Contact forces on a line: energy bounds for AAB, ABB and AABB with masses 1 : 6

Particles on a continuous line, at zero total momentum, have H = Σpᵢ²/2mᵢ − Σgᵢⱼ δ(xᵢ − xⱼ), with ħ = 1, masses m_A = 1 and m_B = 6, and couplings g_AA = 3, g_AB = 1 and g_BB = 3. Like particles are bosons. Bound the bottom E of the spectrum of AAB, ABB and AABB, and test its stability.

Bounds given as decimals are rounded outwards (lower ones down, upper ones up), and decimal values of ε down. Percentages come from the printed numbers.

Pairs. If the kinetic energy is shared out as Σaᵢⱼpᵢⱼ², with pᵢⱼ conjugate to xᵢ − xⱼ, each attractive pair contributes at least −g²/4a. With μ the reduced mass, the naive a = 1/[2μ(N − 1)], for N particles, drops the pairs' overall motion, and Hall and Post's a = (mᵢ + mⱼ)/(2μΣm) does not. Their optimized version also mixes spectators' momenta into each pᵢⱼ (particles are numbered alphabetically). Percentages are gaps to the best upper bound, relative to its size.
For AAB, the attractive pairs AA and AB get a = (1/2, 7/24) and E ≥ −9/2 + 2 × (−6/7) = −87/14 (59%), or a = (1/4, 49/96) and E ≥ −9 + 2 × (−24/49) = −489/49 (155%). With p₁₂ = (p₁ − p₂)/2 and p₁₃ = (p₁ − p₃)/2, the shares can be a = (0.85185, 0.29629), rounded down, and E ≥ −4.329 (11%).
For ABB, the attractive pairs AB and BB get a = (7/24, 1/12) and E ≥ 2 × (−6/7) − 27 = −201/7 (89%), or a = (49/156, 2/13) and E ≥ 2 × (−39/49) − 117/8 ≥ −16.22 (6.8%). With p₁₂ = (p₁ − p₂)/2 − (12/25)p₃ and p₂₃ = (p₂ − p₃)/2, the shares can be a = (0.27633, 0.16644), rounded down, and E ≥ −15.33 (0.98%).
For AABB, the attractive pairs AA, AB and BB get a = (1/3, 7/36, 1/18) and E ≥ −27/4 + 4 × (−9/7) − 81/2 = −1467/28 (148%), or a = (1/7, 7/24, 1/7) and E ≥ −63/4 + 4 × (−6/7) − 63/4 = −489/14 (66%). With p₁₂ = (p₁ − p₂)/2, p₁₃ = (p₁ − p₃)/2 − (2/11)p₂ − (5/11)p₄ and p₃₄ = (p₃ − p₄)/2, the shares can be a = (0.66517, 0.18005, 0.16517), rounded down, and E ≥ −22.56 (6.9%).

Orderings. Cut space into the orderings of the particles, and split each contact's g into shares y and y′ for the two orderings that meet there. In one ordering, give the particles numbers u that step up by y from left to right. Completing the squares |∂ᵢΨ + 2mᵢuᵢΨ|², with Σmu shifted to 0, absorbs those shares and leaves the energy ε = −2[Σmu² − (Σmu)²/Σm], so E ≥ min ε. One choice is y = g/2. Another is Barta's, 2mᵢuᵢ = −∂ᵢ ln ψ for ψ = exp(−Σκᵢⱼ|xᵢ − xⱼ|) with κ = μg, and then ε is ψ's local energy. Mirror images are counted together.
For AAB, κ = 3/2 (AA) and 6/7 (AB).
ordering | ε for y = g/2 | 2mu from ψ | its ε
AAB | −111/16 | −33/14, 9/14, 12/7 | −3.230
ABA | −1 | −33/14, 0, 33/14 | −5.557
Halving is limited by AAB, where u = (0, 3/2, 2) and E ≥ −2[105/4 − (27/2)²/8] = −111/16 (78%). Barta's choice is limited by ABA, and gives E ≥ −5.557 (42%).
For ABB, κ = 6/7 (AB) and 9 (BB).
ordering | ε for y = g/2 | 2mu from ψ | its ε
ABB | −213/13 | −12/7, −57/7, 69/7 | −1479/98
BAB | −6 | −69/7, 0, 69/7 | −1587/98
Halving is limited by ABB, where u = (0, 1/2, 2) and E ≥ −2[51/2 − 15²/13] = −213/13 (7.9%). Barta's choice is limited by BAB, and gives E ≥ −1587/98 (6.7%).
For AABB, κ = 3/2 (AA), 6/7 (AB) and 9 (BB).
ordering | ε for y = g/2 | 2mu from ψ | its ε
AABB | −825/28 | −45/14, −3/14, −51/7, 75/7 | −537/28
ABAB | −55/7 | −45/14, −9, 3/2, 75/7 | −633/28
ABBA | −79/4 | −45/14, −9, 9, 45/14 | −23.84
BAAB | −159/4 | −75/7, −3/2, 3/2, 75/7 | −21.39
Halving is limited by BAAB, where u = (0, 1/2, 2, 5/2) and E ≥ −2[167/4 − (35/2)²/14] = −159/4 (88%). Barta's choice is limited by ABBA, and gives E ≥ −23.84 (13%).

Best shares. Maximizing min ε, with y + y′ ≥ g at each contact, is a convex problem, whose solution is rounded here. The last column compares its multipliers with the orderings' probabilities in the best one-term trial state shown below, each rounded so that they add up to 1. For AAB:
ordering | y | ε | probability
AAB | 1.5, 0.01 | −3.983 | 0.637 / 0.706
ABA | 0.99, 0.99 | −3.921 | 0.363 / 0.294
So E ≥ −3.983, and with six decimals in y, E ≥ −3.961 (1.4%, 0.05 s).
For ABB:
ordering | y | ε | probability
ABB | 0.205, 1.5 | −15.19 | 0.915 / 0.920
BAB | 0.795, 0.795 | −15.17 | 0.085 / 0.080
So E ≥ −15.19, and with six decimals in y, E ≥ −15.1825 (0.0079%, 0.01 s).
For AABB:
ordering | y | ε | probability
AABB | 1.5, −0.241, 1.5 | −21.19 | 0.469 / 0.518
ABAB | 0.862, 1.241, 0.364 | −21.17 | 0.173 / 0.168
ABBA | 0.636, 1.5, 0.636 | −21.19 | 0.333 / 0.289
BAAB | 0.138, 1.5, 0.138 | −21.18 | 0.025 / 0.025
So E ≥ −21.19, and with six decimals in y, E ≥ −21.182 (0.42%, 0.02 s).

Upper bounds. The state exp(−Σ c × gap between neighbours) is continuous if each rate c depends only on the two groups that the gap separates, and an ordering then has weight Π1/c, as does its mirror image.
For AAB, ψ has c = 33/14 (A|AB) and 12/7 (B|AA), and the weighted mean of its unrounded ε gives E ≤ −77/20. Rates (2.4, 2) give −3.887, and a sum of six such terms gives −3.907 (0.2 s).
For ABB, ψ has c = 12/7 (A|BB) and 69/7 (B|AB), and the weighted mean of its ε gives E ≤ −759/50. A sum of six such terms gives −15.1813 (0.2 s).
For AABB, ψ has c = 45/14 (A|ABB), 75/7 (B|AAB), 24/7 (AA|BB) and 171/14 (AB|AB), and the weighted mean of its unrounded ε gives E ≤ −20.98. Rates (3.2, 11, 3.9, 12) give −21.058, and a sum of six such terms gives −21.094 (0.9 s).

Result. The same method bounds the fragments, whose energies are the break-up thresholds. For AAB, −3.961 ≤ E ≤ −3.907. The thresholds obey E(AA) ≥ −9/4 and E(AB) ≥ −3/7, so AAB is stable by at least 1.6. For ABB, −15.1825 ≤ E ≤ −15.1813. The thresholds obey E(BB) ≥ −27/2 and E(AB) ≥ −3/7, so ABB is stable by at least 1.6. For AABB, −21.182 ≤ E ≤ −21.094. The thresholds obey E(BB) + E(AA) ≥ −15.750, E(ABB) ≥ −15.183, E(AAB) ≥ −3.961 and E(AB) + E(AB) ≥ −0.858, so AABB is stable by at least 5.3.